Bounds on the spin states of a linear trimer of e_g ions with four electrons

The cluster has six orbitals and four electrons, with model parameters in eV:
- ions A and C: orbitals z² and x²−y² at ε = 0, with x²−y² raised by 0.5; U = 2.5, J = 0.5
- ion B: orbitals z² and x²−y² at ε = −1, with x²−y² raised by 0.5; U = 2.5, J = 0.5
Each atom has Σ εᵢnᵢ + U Σ nᵢ↑nᵢ↓, plus Kanamori's (U − 5J/2)nᵢnⱼ − 2J Sᵢ·Sⱼ + J(c†ᵢ↑c†ᵢ↓cⱼ↓cⱼ↑ + h.c.) for each pair of its orbitals. The hopping −t Σσ (c†ᵢσ cⱼσ + h.c.) has t = 1.4 for A(z²)–B(z²) and B(z²)–C(z²).

E(S) is this finite model's lowest energy with total spin S, measured from −0.5 eV, the rounded minimum without hopping. Which spin is lowest, and how much of the Hilbert space does a proof need?

Bounds are rounded outwards (lower ones down, upper ones up, after a tiny safety margin that can shift even round values). Unless stated otherwise, differences and percentages come from the printed numbers.

Write n(s) for an atom with n electrons and spin s. The atomic multiplets used below are
- A and C: 0(0) at 0; 1(1/2) at 0 and 0.5; 2(1) at 1.5; 2(0) at 2.293 and 3.707; 3(1/2) at 6
- B: 1(1/2) at −0.5; 2(1) at −0.5; 2(0) at 0.5; 3(1/2) at 2.5

Sort the states of spin S into classes by the multiplet on each atom, merging classes that differ by a symmetry of the bond pattern. If a state's parts have lengths xₖ, then ⟨H⟩ ≥ Σ fₖxₖ² − 2Σ τₖₗxₖxₗ, where fₖ is class k's atomic energy and τₖₗ, for l < k, is the norm of the hopping between two classes. So this comparison matrix's lowest eigenvalue bounds E(S) from below. H also conserves the parity of the electron count in each of {A(z²), B(z²), C(z²)}, A(x²−y²), B(x²−y²) and C(x²−y²), so each parity sector can have its own matrix, and E(S) is at least the least of their bounds. Numerically a lowest state lies in (odd, even, odd, even) for S = 0 and 1 and (even, even, odd, odd) for S = 2. There the matrix has eight classes for S = 0, eight classes for S = 1 and three classes for S = 2.

class | A B C | f | τ to earlier rows, S = 0 | τ to earlier rows, S = 1 | τ to earlier rows, S = 2 | x² at the bound, S = 0 | true weight
1 | 1(1/2) 2(1) 1(1/2) | 0 | – | – | no such state | 0.502 | 0.618
2 | 1(1/2) 2(1) 1(1/2) | 0.5 | no such state | no such state | – | – | –
3 | 1(1/2) 2(0) 1(1/2) | 1 | – | – | no such state | 0.093 | <10⁻⁵
4 | 2(1) 1(1/2) 1(1/2) | 1.5 | no such state | no such state | 1.40 to 2 | – | –
5 | 2(1) 2(1) 0(0) | 1.5 | no such state | no such state | 1.40 to 4 | – | –
6 | 2(0) 1(1/2) 1(1/2) | 2.293 | 2.24 to 1, 1.29 to 3 | 1.83 to 1, 1.29 to 3 | no such state | 0.184 | 0.174
7 | 2(0) 2(1) 0(0) | 2.293 | no such state | 1.40 to 6 | no such state | – | –
8 | 1(1/2) 3(1/2) 0(0) | 3 | 2.42 to 1, 1.40 to 3 | 1.98 to 1, 1.40 to 3, 1.29 to 7 | no such state | 0.166 | 0.154
9 | 2(0) 2(0) 0(0) | 3.293 | 1.40 to 6, 1.29 to 8 | no such state | no such state | 0.034 | 0.035
10 | 2(0) 1(1/2) 1(1/2) | 3.707 | 0.928 to 1, 0.536 to 3 | 0.758 to 1, 0.536 to 3 | no such state | 0.018 | 0.016
11 | 2(0) 2(1) 0(0) | 3.707 | no such state | 0.536 to 8, 1.40 to 10 | no such state | – | –
12 | 2(0) 2(0) 0(0) | 4.707 | 0.536 to 8, 1.40 to 10 | no such state | no such state | 0.003 | 0.003
13 | 3(1/2) 1(1/2) 0(0) | 6 | 0.536 to 9, 1.29 to 12 | 0.536 to 7, 1.29 to 11 | no such state | 0.0004 | 0.00001

With their entries unrounded, the matrices' lowest eigenvalues are at least −2.927, −2.448 and −0.824. Next, keep all states below a cut in f. Alone they give an upper bound. Keeping their coupling to the rest, whose own block is replaced by floors from its comparison matrix, gives a lower bound. For S = 0 the cuts keep 4, 39 and 87 of 105 states. The last row is a verified diagonalization, and the others took 0.5 s in all.

method | E(0) | E(1) | E(2)
classes by charge alone | ≥ −4.261 | ≥ −4.101 | ≥ −2.106
classes by multiplet | ≥ −2.927 | ≥ −2.673 | ≥ −0.824
classes by multiplet and parity | ≥ −2.927 | ≥ −2.673 | ≥ −0.824
cut at 1 eV | [−2.927, 0.001] | [−2.673, 0.001] | [−0.824, 0.001]
cut at 3 eV | [−2.927, −1.370] | [−2.454, −1.376] | [−0.824, −0.823]
cut at 6 eV | [−2.552, −2.551] | [−2.443, −2.442] | [−0.824, −0.823]
all states | [−2.5514, −2.5513] | [−2.4425, −2.4424] | [−0.8239, −0.8238]

For S = 0 the multiplet bound in the sector shown misses the last row's upper end by 0.3757 eV, or 15% of |E(0)|, which measures the gain from hopping. Making the true state's couplings between classes all negative accounts for 1% of the unrounded slack; that part is interference around loops of classes. The ground state is a singlet, and the triplet is 108.8 to 109.0 meV higher. Given its upper bound, the rows down to the cut at 3 eV already exclude the other spins shown.

With every hopping scaled, the bound by multiplet and parity and a numerical eigenvector give these brackets.

factor | E(0) | E(1) | E(2) | width/|E(0)|
0.25 | [−0.273, −0.255] | [−0.19017, −0.19014] | [−0.00001, 0.00001] | 7.1%
0.5 | [−0.990, −0.878] | [−0.75834, −0.75786] | [−0.00001, 0.00001] | 13%
1.5 | [−5.043, −4.406] | [−4.843, −4.322] | [−1.77944, −1.77943] | 14%
2 | [−7.211, −6.320] | [−7.050, −6.252] | [−2.75323, −2.75322] | 14%